Testing second-order perturbation theory for a cosine potential between two walls

A particle on 0 < θ < π, with ψ = 0 at both ends, has H = −d²/dθ² + V with V = (1/2) cos θ + 6 cos 3θ (ħ²/2m = 1). E₀ is its lowest energy. Let C be the energy through second order in P = V. First order is too high and the second-order term is negative, which suggests E₀ ≥ C. Prove or refute this.

Bounds are rounded outwards (lower ones down, upper ones up), and in the proof C is rounded towards E₀. Gaps and percentages come from the rounded numbers as printed.

Writing ψ = f(θ) sin θ turns H into −∇² + V on f, where ∇²f = f″ + 2f′ cot θ, with weight sin²θ, and V gains the constant 1. With c = cos θ ∈ [−1, 1] and the constant 1 included, V = 24c³ − 35c/2 + 1.

Without P = 24c³ − 35c/2 the state is φ = 1, at energy 1. Averaging over the normalized measure, ⟨cⁿ⁺²⟩/⟨cⁿ⟩ = (n + 1)/(n + 4) and odd moments vanish, so ⟨c²⟩ = 1/4, ⟨c⁴⟩ = 1/8 and ⟨c⁶⟩ = 5/64. Then the first order is ⟨24c³ − 35c/2⟩ = 0. The correction gφ solves −∇²g = 35c/2 − 24c³, and matching powers gives g = 79c/30 − 8c³/5. The second order is
  ⟨gP⟩ = ⟨−192c⁶/5 + 456c⁴/5 − 553c²/12⟩ = −3 + 57/5 − 553/48 = −749/240
so C = 1 − 749/240 = −509/240 < −2.12.

For real W(θ), integrating ‖f′ + Wf‖² by parts gives H = A†A + U, with A = d/dθ + W and U = V + div W − W², where div W = W′ + 2W cot θ. As A†A ≥ 0, E₀ ≥ inf U, and a number lies under U if the difference can be written with no negative term. With W = (bc² + a) sin θ, U = b²c⁶ + (2ab − b²)c⁴ + (5b + 24)c³ + (a² − 2ab)c² + (3a − 2b − 35/2)c + 1 − a², and inf U is largest near a = 1.37 and b = −3.85. For W = (3/2 − 4c²) sin θ,
  div W = 25c/2 − 20c³ and W² = −16c⁶ + 28c⁴ − 57c²/4 + 9/4
  U = 16c⁶ − 28c⁴ + 4c³ + 57c²/4 − 5c − 5/4
  U + 7/4 = 16c⁶ − 28c⁴ + 4c³ + 57c²/4 − 5c + 1/2 = (c − 1/6)²[16(c² + c/6 − 7/8)² + (5/9)(c − 1/3)² + c²/3] + (c − 245/648)² + 6323/419904 ≥ 0
so E₀ ≥ −7/4 = −1.75. That exceeds C, so the claim is true here.

Upper bound. The mean energy of any trial state is at least E₀. Take f = 1 + c, so that f′ = −sin θ. Averaging over the normalized measure, ⟨cⁿ⁺²⟩/⟨cⁿ⟩ = (n + 1)/(n + 4) and odd moments vanish, so ⟨c²⟩ = 1/4 and ⟨c⁴⟩ = 1/8. Then
  norm = ⟨c² + 2c + 1⟩ = 1/4 + 1 = 5/4
  kinetic = ⟨−c² + 1⟩ = −1/4 + 1 = 3/4
  potential = ⟨24c⁵ + 48c⁴ + 13c³/2 − 34c² − 31c/2 + 1⟩ = 6 − 17/2 + 1 = −3/2
and E₀ ≤ (3/4 − 3/2)/(5/4) = −3/5 = −0.6.

So −1.75 ≤ E₀ ≤ −0.60, a gap of 21% of the zero-point energy (5.39). Numerically (uncertified) E₀ ≈ −1.113. On the same scale the lower bound misses it by 12%, and the upper by 9.5%. C ≈ −2.121 lies below the numerical E₀ by 19% of that scale.